Local energies of the chain of Heisenberg dimers with Ising links in a field

Each cell n ∈ ℤ has two spins ½, with Pauli matrices (Xₙ, Yₙ, Zₙ) and (X′ₙ, Y′ₙ, Z′ₙ), and

H = Σₙ [XₙX′ₙ + YₙY′ₙ + ZₙZ′ₙ + 0.25 X′ₙXₙ₊₁ − 0.25 (Zₙ + Z′ₙ)].

Bound the ground-state energy per cell, e, by Barta's inequality with Jastrow functions.

Bounds are rounded outwards (lower ones down, upper ones and ⟨H⟩ up), but a fraction's decimal after ≈ is rounded to the nearest. Gaps come from the printed bounds.

Turning sites 1, 2, 3, 4, … by π about z leaves no positive off-diagonal element. The ground state is then nonnegative, so for any ψ > 0, e is an average of the local energy Hψ/ψ per cell over configurations, and at least its minimum. A pattern lists the sites in the order 1, 1′, 2, … and repeats.

For ψ = 1 the local energy is 0.25 on ↑↑, −3.25 on ↑↓, 1.25 on ↓↓, −1.5 on ↑↑↑↓, −25/12 on ↑↑↑↓↑↓ and −1.75 on ↑↓↑↓↓↓, and a search of all patterns finds nothing lower than −3.25.

For ψ = Πₙ u^((1/2) ZₙZ′ₙ), lowering Zₙ and raising Z′ₙ multiplies ψ by 1; lowering Z′ₙ and lowering Zₙ₊₁, by u^(−Zₙ − Z′ₙ₊₁); lowering Z′ₙ and raising Zₙ₊₁, by u^(−Zₙ + Z′ₙ₊₁) (with the values before the move).

pattern | local energy | at u = 1/3
↑↑ | 0.5 − 0.25u⁻² | −1.7500
↑↓ | −3 − 0.25u² | −3.0278
↓↓ | 1.5 − 0.25u⁻² | −0.7500
↑↑↑↓ | −1.5 | −1.5000
↑↑↑↓↑↓ | −2 − (1/12)u² | −2.0093

Each piece of the local energy depends on at most four consecutive spins, so a configuration is a path through overlapping words, and the lowest is a cycle. The table shows a few, including the lowest from a search of them all, the pattern ↑↓, so e ≥ −109/36 ≈ −3.0278.

A matrix-product state of bond dimension 8 gives e ≤ −3.007882. Each row below optimizes one factor for every product of z components of its type. Distances count places in the order above. The factors printed above were simplified, so a row of the same type can do better. A gap is the distance to −3.007882 as a fraction of |e| ≈ 3.007882.

products | factors | e ≥ | gap | some lowest patterns | ⟨H⟩ in ψ | time
one site | 2 | −3.25 | 8.0% | ↑↓, ↓↑ | −1.24999 | 0.01 s
pairs, distance ≤ 1 | 4 | −3.0158 | 0.26% | ↑↑, ↑↓, ↓↑ | −2.821 | 0.02 s
pairs, distance ≤ 2 | 6 | −3.0157 | 0.26% | ↑↑, ↑↓, ↓↑ | −2.822 | 0.01 s
pairs, distance ≤ 3 | 8 | −3.0157 | 0.26% | ↑↑, ↑↓, ↓↑ | −2.822 | 0.02 s
pairs, distance ≤ 4 | 10 | −3.0157 | 0.26% | ↑↑, ↑↓, ↓↑ | −2.822 | 0.03 s
pairs, distance ≤ 5 | 12 | −3.0157 | 0.26% | ↑↑, ↑↓, ↓↑ | −2.822 | 0.1 s
pairs, distance ≤ 6 | 14 | −3.0157 | 0.26% | ↑↑, ↑↓, ↓↑ | not computed | 0.3 s
degree ≤ 4, distance ≤ 2 | 8 | −3.0157 | 0.26% | ↑↑, ↑↓, ↓↑ | −2.819 | 0.01 s
degree ≤ 4, distance ≤ 3 | 16 | −3.00838 | 0.017% | ↑↓, ↓↑, ↑↓↓↑ | −2.985 | 0.2 s

So local energies and that state give −3.00838 ≤ e ≤ −3.007882. The lower bound comes from the optimized factors of the row “degree ≤ 4, distance ≤ 3”, by a separate certificate that is not printed. For comparison, locally translation-invariant density matrices on eight spins give e ≥ −3.007922 (0.6 s), a gap of 0.000040, which is 12 times narrower than the 0.000498 of local energies. Altogether, with those density matrices, −3.007922 ≤ e ≤ −3.007882.